An electron around a charged core in a spherical shell with a Robin wall: local-energy bounds

In effective atomic units, H = −½∇² − 2/r acts in the 3D continuum region 2 < r < 8, with ψ = 0 at r = 2 and ∂ψ/∂r = −½ψ at r = 8. Bound E, the lowest level with ℓ = 1, from both sides. Levels are counted within that sector.

Bounds, including intermediate ones, are rounded outwards (lower ones down, upper ones up). Gaps and shortfalls come from the printed numbers.

Since −2/r ≥ −1, and the lowest level without it is at least 0.1106, E ≥ −0.8894.

Put r = 2 + 6x and write the radial function as f(x)/r. On 0 < x < 1,
  Hf = [−(1 + 6x + 9x²)f″ − (54 + 216x)f]/(72 + 432x + 648x²).
The boundary conditions are f(0) = 0 and f′(1) = −(9/4)f(1). If f > 0 inside, E lies between the extremes of the local energy e = Hf/f (Barta). For e to stay finite, f needs f″(0) = 0.

For f = a₀ + a₁x + a₂x² + a₃x³ that means a₀ = 0, a₂ = 0 and 9a₀ + 13a₁ + 17a₂ + 21a₃ = 0, so f = 21x − 13x³ = x(21 − 13x²). Then e = (−88 − 339x + 117x² + 234x³)/(126 + 756x + 1056x² − 468x³ − 702x⁴), which is least at x = 0 and greatest at x = 1, so −44/63 ≤ E ≤ −19/192.

Degree 7 allows:
  f = x(38 − 219x² + 418x³ − 366x⁴ + 163x⁵ − 30x⁶) = 38x − 219x³ + 418x⁴ − 366x⁵ + 163x⁶ − 30x⁷,
  f′ = 38 − 657x² + 1672x³ − 1830x⁴ + 978x⁵ − 210x⁶,
  f″ = −1314x + 5016x² − 7320x³ + 4890x⁴ − 1260x⁵,
  (72 + 432x + 648x²)·Hf = −738x − 5340x² + 876x³ + 18618x⁴ − 32724x⁵ + 33804x⁶ − 22248x⁷ + 6480x⁸,
  e = (−123 − 890x + 146x² + 3103x³ − 5454x⁴ + 5634x⁵ − 3708x⁶ + 1080x⁷)/(456 + 2736x + 1476x² − 10752x³ + 2052x⁴ + 20748x⁵ − 28152x⁶ + 15444x⁷ − 3240x⁸).
Expand both polynomials in x^j(1 − x)^(8 − j):
j | numerator | denominator | ratio
0 | −123 | 456 | −0.2697
1 | −1874 | 6384 | −0.2935
2 | −9528 | 33396 | −0.2853
3 | −21599 | 81096 | −0.2663
4 | −27509 | 98112 | −0.2804
5 | −20270 | 72252 | −0.2805
6 | −8444 | 31248 | −0.2702
7 | −2073 | 7488 | −0.2768
8 | −212 | 768 | −0.2760
The denominators are positive, so f has no other zero and e is a weighted mean of the ratios. Rows 1 and 3, rounded outwards, prove −0.2936 ≤ E ≤ −0.2663. Subdivision sharpens that to −0.2835 ≤ E ≤ −0.2697, with e least near x = 0.12.

The next level in the sector is Δ ≈ 0.275 higher. Polynomials fitted to flatten e about a numerical solution's energy, checked exactly, give:
degree | lower | upper | gap/Δ | seconds
5 | −0.38 | −0.19 | 0.69 | 0.008
7 | −0.2820 | −0.2723 | 0.035 | 0.01
9 | −0.2784 | −0.2765 | 0.0069 | 0.01
11 | −0.27756 | −0.27740 | 5.8e-4 | 0.02
14 | −0.2774827 | −0.2774785 | 1.5e-5 | 0.03
17 | −0.27748072 | −0.27748054 | 6.5e-7 | 0.03

At E ≈ −0.27748 the eigenfunction's series begins x − 5.67x³ + 9x⁴ + 1.55x⁵, and f/38 begins x − 5.76x³ + 11x⁴ − 9.63x⁵. The printed f of degree 7 has ⟨r⟩ ≈ 5.035, against 5.020 for the eigenfunction (both uncertified). Its bounds are 0.050 Δ apart, while its mean energy is only 3.8e-5 Δ above E (from unrounded values). The comparison bound falls short of the best upper bound by 2.2 Δ (potential's minimum).

Local-energy bounds on the lowest level at four values of ℓ:
ℓ | lower | upper
0 | −0.32898 | −0.32897
1 | −0.27749 | −0.27748
2 | −0.18765 | −0.18764
3 | −0.07724 | −0.07723
So E lies above the lowest level of ℓ = 0, and below every level of ℓ = 2 and 3.